Flux 0 or π in the spinless t–V model on a chain with four-rings and three sites per cell

Spinless fermions move on an infinite one-dimensional lattice with sites A, B and C in each cell. Each cell's bonds, with the far end's cell offset in brackets, are of three types:
  α: A–B, A–C
  β: A–A(1)
  γ: B–C(1)
Coordination numbers are 4 for A, and 2 for B and C.

  H = Σ_bonds [−t T_ij + V n_i n_j],

with T_ij = c†_i c_j + h.c. and n_i = c†_i c_i. Here t = 1 and V = 6. In a second model t has the opposite sign on A–A(1), in every cell. Which has the lower ground-state energy per site e, at n = 1/6, 1/3, 1/2, 2/3 and 5/6 fermions per site?

Bounds are rounded outwards (lower ones down, upper ones up). Gaps come from the printed numbers.

Only the product of signs around a ring matters. The mean diagonal element of the k-th power of the matrix −t_ij sums closed walks of k steps. For k = 2 to 6 it is 8/3, 0, 16, 0 and 344/3 in the first model, and 8/3, 0, 32/3, 0 and 152/3 in the second, so rings of four sites tell them apart.

Lower bounds come from Anderson's argument. In a symmetry-averaged state equivalent terms have equal means, so one cell of H − μ Σ n_i has the same mean as any cluster operator h with the same total coefficient for each type of term. That mean is at least the lowest level of h over all particle numbers. The equivalent sites are B ~ C. In the second model the symmetries may change signs of c, so within a type a hopping on a reversed bond counts with a minus sign. The coefficients are optimized on the sites A0 B0 A1 B1 C1 A2, and then on A0 B0 A1 B1 C1 A2 B2 C2 A3 B3 C3 A4 C4, there with T_ij and n_i n_j allowed on further pairs, in 4 s a point. Sites are named by position, so B1 is site B of cell 1. Upper bounds are from matrix-product states of bond dimension up to 56. The gap between the two is given relative to the energy that the upper bound gains over uncorrelated sites, filled at random.

For the first model at n = 1/2, with sites numbered from 1 as listed, the coefficients on six sites, at μ = 6.64, round to
  h = −0.61 T_12 − 0.75 T_34 − 0.64 T_35 − 0.52 T_13 − 0.48 T_36 − T_25 + 1.39 n_1 n_2 − 0.05 n_3 n_4 + 10.66 n_3 n_5 + 5.71 n_1 n_3 + 0.29 n_3 n_6 + 6 n_2 n_5 − 1.31 n_1 − 5.34 n_3 + 0.01 n_6 − 4.57 n_2 − 0.06 n_4 − 8.65 n_5.
With 0, 1, 2, … fermions the lowest levels are about 0.00, −9.00, −10.456, −10.460, −10.457, −7.43, 4.08. The proved minimum gives e ≥ [−10.4596 + 6.64 × 1.5]/3 ≥ −0.1666. A separate certificate, not shown, has less rounded coefficients, and its own minimum over all particle numbers gives −0.1657.

For the second, the coefficients on six sites, at μ = 7.71, round to
  h = −0.4 T_12 − 0.9 T_34 − 0.7 T_35 + 0.42 T_13 + 0.58 T_36 − T_25 + 0.72 n_1 n_2 + 1.11 n_3 n_4 + 10.17 n_3 n_5 + 3.28 n_1 n_3 + 2.72 n_3 n_6 + 6 n_2 n_5 − 1.05 n_1 − 6.37 n_3 − 0.29 n_6 − 5.12 n_2 − n_4 − 9.3 n_5.
The levels are about 0.00, −9.67, −12.122, −12.124, −12.121, −10.29, 0.87. The proved minimum gives e ≥ [−12.1242 + 7.71 × 1.5]/3 = −0.1864. A separate certificate with less rounded coefficients gives −0.1856.

The table's other lower bounds, including all those on 13 sites, come from separate certificates that are not shown. Unless stated otherwise, what follows uses the better lower bound in each row.
n | model | lower bound, 6 sites | lower bound, 13 sites | upper bound | uncorrelated sites | gap
1/6 | first | −0.4510 | −0.3846 | −0.3752 | 0.2222 | 1.6%
1/6 | second | −0.3640 | −0.3151 | −0.3086 | 0.2222 | 1.2%
1/3 | first | −0.4957 | −0.4741 | −0.4736 | 0.8889 | 0.037%
1/3 | second | −0.4552 | −0.4280 | −0.4259 | 0.8889 | 0.16%
1/2 | first | −0.1657 | −0.1427 | −0.1417 | 2.0000 | 0.047%
1/2 | second | −0.1856 | −0.1485 | −0.1468 | 2.0000 | 0.079%
2/3 | first | 1.6384 | 1.6603 | 1.6622 | 3.5556 | 0.10%
2/3 | second | 1.6110 | 1.6294 | 1.6307 | 3.5556 | 0.068%
5/6 | first | 3.8726 | 3.9040 | 3.9174 | 5.5556 | 0.82%
5/6 | second | 3.8753 | 3.9060 | 3.9189 | 5.5556 | 0.79%

The second energy minus the first lies, at
  n = 1/6: between −0.3151 + 0.3752 = 0.0601 and −0.3086 + 0.3846 = 0.076, so the first model is lower.
  n = 1/3: between −0.4280 + 0.4736 = 0.0456 and −0.4259 + 0.4741 = 0.0482, so the first model is lower.
  n = 1/2: between −0.1485 + 0.1417 = −0.0068 and −0.1468 + 0.1427 = −0.0041, so the second model is lower.
  n = 2/3: between 1.6294 − 1.6622 = −0.0328 and 1.6307 − 1.6603 = −0.0296, so the second model is lower.
  n = 5/6: between 3.9060 − 3.9174 = −0.0114 and 3.9189 − 3.9040 = 0.0149, so these bounds do not decide. The trial energies differ by 0.0015.
The 6-site bounds already decide n = 1/6, 1/3 and 2/3. By continuity the two energies cross between n = 1/3 and 1/2.